Building Bazley's bound for ¹A₁, ³A₁ and ³E in LiH₃⁴⁺ (regular tetrahedron, R = 2.5 bohr)

Two electrons move in the continuum around fixed nuclei: Li, H(1), H(2) and H(3) form a regular tetrahedron of edge R, where R = 2.5. In atomic units Ĥ = h₁ + h₂ + 1/r₁₂, with h = −∇²/2 − 3/r_Li − 1/r_H(1) − 1/r_H(2) − 1/r_H(3). Energies omit the nuclear repulsion, 3·1/2.5 + 3·3/2.5 = 4.8. The point group is C3v, with Li at (0, 0, 1.02), H(1) at (1.44, 0, −1.02), H(2) at (−0.72, 1.25, −1.02) and H(3) at (−0.72, −1.25, −1.02). In each of the sectors ¹A₁ (totally symmetric), ³A₁ and ³E (transforming like x), the levels are E₀ ≤ E₁ ≤ …, with each multiplet counted once. Which configurations carry the lower bound on E₀?

Bounds are rounded outwards (lower ones down, upper ones up). Gaps and percentages come from the printed numbers.

The states of h below −1.44 are counted by the eigenvalues above 1 of its Birman–Schwinger kernel. Expanding that in 1540 Sturmians, with a bound on the rest, shows that eigenvalue number 12 is at most 0.943, so there are only 11: 5×a₁ + 3×e. Gaussian orbitals |i⟩ approximate those, and 2×e + 3×a₁ more, marked °, allow for correlation. Bounds on their residuals prove h ≥ Σ eᵢ|i⟩⟨i| − 1.44(1 − P), where P projects on all 18. These are the main ones used below, with their radius about the centre of charge, their mean inverse distance from each kind of centre (which shows where they sit) and their e:

orbital | √⟨r²⟩ | ⟨1/r_Li⟩ | ⟨1/r_H(1)⟩ | e
1a₁ | 1.15 | 2.99 | 0.40 | −5.706
2a₁ | 1.54 | 0.64 | 0.66 | −2.888
1e | 1.82 | 0.63 | 0.55 | −2.436
3a₁ | 2.37 | 0.80 | 0.33 | −2.041
2e | 2.1 | 0.61 | 0.55 | −1.938
4a₁ | 2.1 | 0.66 | 0.53 | −1.932
3e | 2.6 | 0.42 | 0.43 | −1.556
5a₁ | 2.8 | 0.45 | 0.41 | −1.521
4e° | 2.2 | 0.78 | 0.61 | −1.173
6a₁° | 2.2 | 0.75 | 0.77 | −1.075
5e° | 2.3 | 0.89 | 0.59 | −0.774
7a₁° | 2.1 | 1.75 | 0.42 | −0.697
8a₁° | 1.8 | 1.99 | 0.63 | −0.237

Without repulsion a configuration has its bare energy, the sum of its e. A state with an electron outside P is only known to lie above −5.706 − 1.44 = −7.146, a ceiling on every bound from these orbitals. Bazley's projection restores part of the repulsion: by Cauchy–Schwarz, 1/r₁₂ is at least the operator that is (Q r₁₂ Q)⁻¹ on a set Q of configurations and 0 elsewhere, so that replacement lowers every level. A bound is set either by an eigenvalue of the matrix inside Q or by something left outside. Q starts from the lowest configuration. Each later step adds the lowest one outside if that holds the bound down, and otherwise the one that gains most at that step. The first few give a certificate: with their bare energies D on a diagonal and a rounded matrix M ≥ Q r₁₂ Q, completing squares in D + M⁻¹ − x leaves as many negative ones as there are eigenvalues below x. That is done with the exact M⁻¹ and shown rounded, without terms under 0.0005, and rounding M and x can leave it a little below the table's row for the same configurations. The conclusions use each table's last row, and not these short certificates.

¹A₁ has 8·9/2 (a₁⊗a₁) + 5·6/2 (e⊗e) = 51 configurations. From above, 128 correlated Gaussians give −9.6965, which leaves 1.7155 to recover from bare (1a₁)².

added to Q | its bare energy | bound set by | E₀ ≥ | recovered
(1a₁)² | −5.706 − 5.706 = −11.412 | Q's matrix | −10.046 | 79.6%
1a₁ 3a₁ | −5.706 − 2.041 = −7.747 | Q's matrix | −10.027 | 80.7%
1a₁ 7a₁° | −5.706 − 0.697 = −6.403 | Q's matrix | −9.995 | 82.6%
1a₁ 8a₁° | −5.706 − 0.237 = −5.943 | Q's matrix | −9.973 | 83.9%
1a₁ 4a₁ | −5.706 − 1.932 = −7.638 | Q's matrix | −9.956 | 84.9%
1a₁ 2a₁ | −5.706 − 2.888 = −8.594 | Q's matrix | −9.935 | 86.1%
1a₁ 5a₁ | −5.706 − 1.521 = −7.227 | Q's matrix | −9.920 | 87.0%
all 51 |  | Q's matrix | −9.854 | 90.8%

For the first three, with x = −9.996:

rows of M | rows of M⁻¹, to four decimals | diagonal of D + M⁻¹ − x
0.732  −0.147  −0.129 | 1.4347  0.1765  0.1879 | 0.0187
−0.147  1.761  −0.532 | 0.1765  0.6585  0.2512 | 2.9075
−0.129  −0.532  1.485 | 0.1879  0.2512  0.7797 | 4.3727

The quadratic form is about 4.373(v₃ + 0.043v₁ + 0.057v₂)² + 2.893(v₂ + 0.057v₁)² + 0.0011v₁². Outside Q nothing is below 1a₁ 2a₁ at −8.594, so E₀ ≥ −9.996, against the table's −9.995.

³A₁ has 8·7/2 (a₁⊗a₁) + 5·4/2 (e⊗e) = 38 configurations. From above, 128 correlated Gaussians give −8.0692, which leaves 0.5248 to recover from bare 1a₁ 2a₁.

added to Q | its bare energy | bound set by | E₀ ≥ | recovered
1a₁ 2a₁ | −5.706 − 2.888 = −8.594 | Q's matrix | −8.113 | 91.7%
1a₁ 4a₁ | −5.706 − 1.932 = −7.638 | Q's matrix | −8.097 | 94.7%
1a₁ 5a₁ | −5.706 − 1.521 = −7.227 | Q's matrix | −8.094 | 95.3%
1a₁ 8a₁° | −5.706 − 0.237 = −5.943 | Q's matrix | −8.091 | 95.8%
2a₁ 3a₁ | −2.888 − 2.041 = −4.929 | Q's matrix | −8.089 | 96.2%
2a₁ 7a₁° | −2.888 − 0.697 = −3.585 | Q's matrix | −8.087 | 96.6%
1a₁ 6a₁° | −5.706 − 1.075 = −6.781 | Q's matrix | −8.086 | 96.8%
all 38 |  | Q's matrix | −8.078 | 98.3%

For the first three, with x = −8.096:

rows of M | rows of M⁻¹, to four decimals | diagonal of D + M⁻¹ − x
2.08  −0.54  −0.24 | 0.5141  0.1114  0.0383 | 0.0161
−0.54  2.45  0.12 | 0.1114  0.4332  −0.0088 | 0.8912
−0.24  0.12  2.87 | 0.0383  −0.0088  0.3520 | 1.2210

The quadratic form is about 1.221(v₃ + 0.031v₁ − 0.007v₂)² + 0.891(v₂ + 0.125v₁)² + 0.0009v₁². Outside Q nothing is below 1a₁ 3a₁ at −7.747, so E₀ ≥ −8.096, against the table's −8.094.

³E has 8·5 (a₁⊗e) + 5·4/2 (e⊗e) = 50 configurations. From above, 128 correlated Gaussians give −7.6150, which leaves 0.5270 to recover from bare 1a₁ 1e.

added to Q | its bare energy | bound set by | E₀ ≥ | recovered
1a₁ 1e | −5.706 − 2.436 = −8.142 | Q's matrix | −7.648 | 93.7%
1a₁ 4e° | −5.706 − 1.173 = −6.879 | 1a₁ 2e | −7.644 | 94.5%
1a₁ 2e | −5.706 − 1.938 = −7.644 | Q's matrix | −7.640 | 95.3%
1e 3a₁ | −2.436 − 2.041 = −4.477 | Q's matrix | −7.638 | 95.6%
1e 7a₁° | −2.436 − 0.697 = −3.133 | Q's matrix | −7.636 | 96.0%
2a₁ 2e | −2.888 − 1.938 = −4.826 | Q's matrix | −7.635 | 96.2%
1a₁ 5e° | −5.706 − 0.774 = −6.480 | Q's matrix | −7.634 | 96.4%
all 50 |  | Q's matrix | −7.628 | 97.5%

For the first three, with x = −7.643:

rows of M | rows of M⁻¹, to four decimals | diagonal of D + M⁻¹ − x
2.03  −0.34  −0.52 | 0.5387  0.0844  0.1249 | 0.0397
−0.34  2.23  −0.04 | 0.0844  0.4618  0.0275 | 1.2258
−0.52  −0.04  2.27 | 0.1249  0.0275  0.4696 | 0.4686

The quadratic form is about 1.226(v₂ + 0.069v₁ + 0.022v₃)² + 0.468(v₃ + 0.263v₁)² + 0.0016v₁². Outside Q nothing is below 1a₁ 3e at −7.262, so E₀ ≥ −7.643, against the table's −7.640.

Taking out of the full Q every configuration with an orbital of one symmetry lowers the bounds by:

orbitals | ¹A₁ | ³A₁ | ³E
a₁ | 1.558 (to bare (1a₁)²) | 0.516 (to bare 1a₁ 2a₁) | 0.514 (to bare 1a₁ 1e)
e | 0.029 | 0.002 | 0.514 (to bare 1a₁ 1e)

The full bounds took 11 s. In the vector that attains each (uncertified), the slack comes from the projected repulsion and from replacing h by e. Those two parts reach from the unrounded bound up to that vector's own true energy, and so need not add up to the gap to the Gaussians' upper bound. That gap is also given relative to the ionization energy (the ion's ground energy, from a separate trial function, less this level's upper bound: −5.705 + 9.696 = 3.991 for ¹A₁, −5.705 + 8.069 = 2.364 for ³A₁, −5.705 + 7.615 = 1.910 for ³E).

sector | leading weights | true − projected repulsion | ⟨h₁ + h₂⟩ − bare | gap
¹A₁ | (1a₁)² 0.979, 1a₁ 2a₁ 0.0068, 1a₁ 3a₁ 0.0043 | 1.6440 − 1.4774 = 0.1666 | 0.0136 | 0.1575 (3.9%)
³A₁ | 1a₁ 2a₁ 0.973, 1a₁ 4a₁ 0.021, 1a₁ 3a₁ 0.0030 | 0.4948 − 0.4888 = 0.0060 | 0.0037 | 0.0088 (0.37%)
³E | 1a₁ 1e 0.915, 1a₁ 2e 0.078, 1a₁ 4e° 0.0048 | 0.4809 − 0.4669 = 0.0140 | 0.0079 | 0.0130 (0.68%)